Particular solutions in a convex heptagon

The vertices are A(0, 0), B(6, 0), C(9, 2), D(9, 3), E(8, 4), F(3, 4) and G(0, 3), anticlockwise. Enclose the lowest eigenvalues of the continuum −∇² with hard walls.

Bounds are rounded outwards (lower ones down, upper ones up), and the relative error ε is rounded up.

In polar coordinates about a corner, with θ = 0 on the next side and continuous across the polygon, write [ν] = J_ν(0.898r) sin νθ. If ν is a multiple of 180°/angle, this vanishes on both adjacent sides. The sum u of the terms below solves −∇²u = 0.898²u exactly, and is fitted to be small on the walls. Every fit starts from an accurate finite-element estimate of the level.

corner | angle | terms | r, θ at (4, 2) | value there
A | 90° | −1.03[2] − 3.76[4] | 4.472, 26.6° | −1.3201
B | 146.31° | 1.24[1.230] − 0.21[2.461] − 0.57[3.691] | 2.828, 101.3° | 0.5854
C | 123.69° | −0.15[1.455] + 0.58[2.911] | 5.000, 90.0° | −0.2396
D | 135° | 0.4[4/3] − 0.35[8/3] − 1.27[4] | 5.099, 56.3° | 0.2133
E | 135° | 0.4[4/3] − 1.49[8/3] | 4.472, 26.6° | −0.6029
F | 161.57° | 1.55[1.114] − 1.21[2.228] + 0.34[3.342] | 2.236, 98.1° | 1.0343
G | 108.43° | 1.59[1.660] − 2.58[3.320] | 4.123, 76.0° | 1.3251

side | u at its midpoint, corner by corner | proved bound on its size along the side
AB | −0.0547 + 0.3015 − 0.2048 − 0.0524 − 0.0048 = −0.0152 | 0.018
BC | −0.3132 + 0.2111 + 0.4750 + 0.0906 − 0.4636 = −0.0001 | 0.0071
CD | 0.6293 − 0.0413 + 0.1376 − 0.0880 − 0.6293 = 0.0083 | 0.0087
DE | 0.6417 − 0.1898 + 0.0024 + 0.0329 − 0.4801 = 0.0071 | 0.0096
EF | −0.4998 + 0.3381 − 0.0259 − 0.2422 + 0.4285 = −0.0013 | 0.0032
FG | 0.3727 − 0.3717 + 0.1013 − 0.0722 − 0.0246 = 0.0055 | 0.0073
GA | −0.2864 + 0.1549 + 0.0023 + 0.3219 − 0.1922 = 0.0005 | 0.015

On the disc of radius 2 about (4, 2), the angular mean of u is 0.996 J₀(0.898r), whose square integrates to 0.996²π×2²(J₀² + J₁²), with J₀ = 0.342 and J₁ = 0.581 at the rim. So ‖u‖ ≥ 2.38. Then ε = (wall maximum)√area/‖u‖ ≤ 0.018√31/2.38 ≤ 0.043, and Moler–Payne puts a level between 0.898²/(1 ± ε), in [0.773, 0.843]. It is λ₁, since finite elements prove λ₂ ≥ 1.29. Longer sums, with the wavenumber refitted, give:

terms | relative error ε | lower | upper | time
24 | 0.0080 | 0.800 | 0.814 | 0.5 s
32 | 0.00038 | 0.80686 | 0.80748 | 0.5 s
40 | 8.4×10⁻⁶ | 0.807165 | 0.807179 | 0.6 s
48 | 1.7×10⁻⁶ | 0.8071708 | 0.8071736 | 0.6 s

With one corner left out and all 40 terms placed at the others, ε is 0.033 without B (ν = 1.230), 0.028 without F (ν = 1.114), 0.0080 without E (ν = 4/3), 0.0042 without G (ν = 1.660), 0.0033 without D (ν = 4/3), 0.0031 without C (ν = 1.455) and 4.5×10⁻⁵ without A (ν = 2).

Higher levels are enclosed in the same way, and numbered by finite-element bounds on their neighbours.

level | the one before ≤ | the next ≥ | ε, 48 terms | enclosure
2 | 0.808 | 1.97 | 5.3×10⁻⁶ | 1.308871 to 1.308885
3 | 1.31 | 2.66 | 2.5×10⁻⁵ | 2.00177 to 2.00188
4 | 2.01 | 2.87 | 3.1×10⁻⁵ | 2.70720 to 2.70738